A two-electron Si quantum dot in a magnetic field

Two electrons move in a continuous plane with ħω₀ = 2 meV of parabolic confinement and a perpendicular field of 3 T. Si is modelled by one band with m* = 0.19, dielectric constant 11.7 and |g*| = 2, taking 1 hartree = 27211.4 meV and μ_B = 0.057884 meV/T as exact. Is the ground state a singlet or a triplet?

Bounds on ε, on energies and on the fields at which levels change order are rounded outwards (lower ones down, upper ones up). Percentages come from the printed bounds.

In meV, ½ħω_c = 0.057884 × 3/0.19 = 0.9139579, ħω = √(2² + 0.9139579²) = 2.198936, and the effective hartree is 27211.4 × 0.19/11.7² = 37.76876. So the relative motion is p² + r²/4 + λ/r with λ = √(37.76876/2.198936) = 4.144385. If λ/r raises its lowest level of angular momentum m by ε, the energy is 2.198936(2 + m + ε) − 0.9139579m, less 2 × 0.057884 × 3 = 0.347304 for the triplets of odd m. Only m ≥ 0 can win.

In the free state, Bazley gives ε ≥ min(λ/⟨r⟩, 2), and first order ε ≤ λ⟨r⟩/(2m + 1). The tangent 1/r ≥ 3/2a − r²/2a³ leaves an oscillator.
m | ⟨r⟩ | Bazley | a | tangent | first order
0 | √(π/2) | 2.000 | 2.2 | 2.8257 + 1(√0.2216 − 1), so 2.296 | 5.195
1 | (3/2)√(π/2) | 2.000 | 2.5 | 2.4866 + 2(√0.4695 − 1), so 1.857 | 2.598
2 | (15/8)√(π/2) | 1.763 | 2.8 | 2.220206 + 3(√0.622414 − 1), so 1.587 | 1.948

Now let f be that state times n powers of r. Rayleigh–Ritz gives upper bounds, and the inner projection λ/r ≥ λ|g⟩⟨g|r|g⟩⁻¹⟨g|, on the functions g = (free Hamiltonian − energy)f, gives lower ones.
m | at λ = 0 | simple bounds | n = 8
0 | 4.398 | [9.446, 15.822] | [10.81854, 10.81855]
1 | 5.336 | [9.733, 11.049] | [10.14098, 10.14099]
2 | 6.968 | [10.844, 11.252] | [10.89297, 10.89298]
The tangent at a = 3.1 puts m = 3 above 10.991 even with the Zeeman term, and rises by about 0.95 for each further m. So the ground state is the m = 1 triplet, with the m = 0 singlet 0.67755 to 0.67757 meV higher. Of the listed m, the simple bounds would leave m = 0, 1 and 2 open.

The first five m have these energies at other fields, where a higher m may lie lower.
B (T) | ħω | λ | m = 0 | m = 1 | m = 2 | m = 3 | m = 4
0 | √(4 + 0²) = 2.000 | 4.346 | [10.038, 10.039] | [10.552, 10.553] | [11.729, 11.730] | [13.216, 13.217] | [14.863, 14.864]
0.75 | √(4 + 0.2285²) = 2.013 | 4.332 | [10.090, 10.091] | [10.293, 10.294] | [11.337, 11.338] | [12.520, 12.521] | [14.036, 14.037]
1.5 | √(4 + 0.45698²) = 2.0515 | 4.291 | [10.241, 10.242] | [10.143, 10.144] | [11.073, 11.074] | [11.972, 11.973] | [13.382, 13.383]
4.5 | √(4 + 1.37094²) = 2.42476 | 3.947 | [11.688, 11.689] | [10.462, 10.463] | [11.094, 11.095] | [11.048, 11.049] | [12.228, 12.229]
6 | √(4 + 1.8279²) = 2.7095 | 3.734 | [12.765, 12.766] | [11.014, 11.015] | [11.573, 11.574] | [11.140, 11.141] | [12.295, 12.296]
9 | √(4 + 2.742²) = 3.394 | 3.336 | [15.279, 15.280] | [12.536, 12.537] | [13.043, 13.044] | [11.943, 11.944] | [13.157, 13.158]

These selected pairs of levels provably change order:
m | n | between (T) | width/upper end | time
0 and 1 | 2 | not resolved | – | –
0 and 1 | 3 | 1.233 and 1.270 | 2.9% | 0.22 s
0 and 1 | 4 | 1.25262 and 1.25263 | 0.00080% | 0.17 s
1 and 3 | 8 | 6.46170 and 6.46171 | 0.00015% | 0.23 s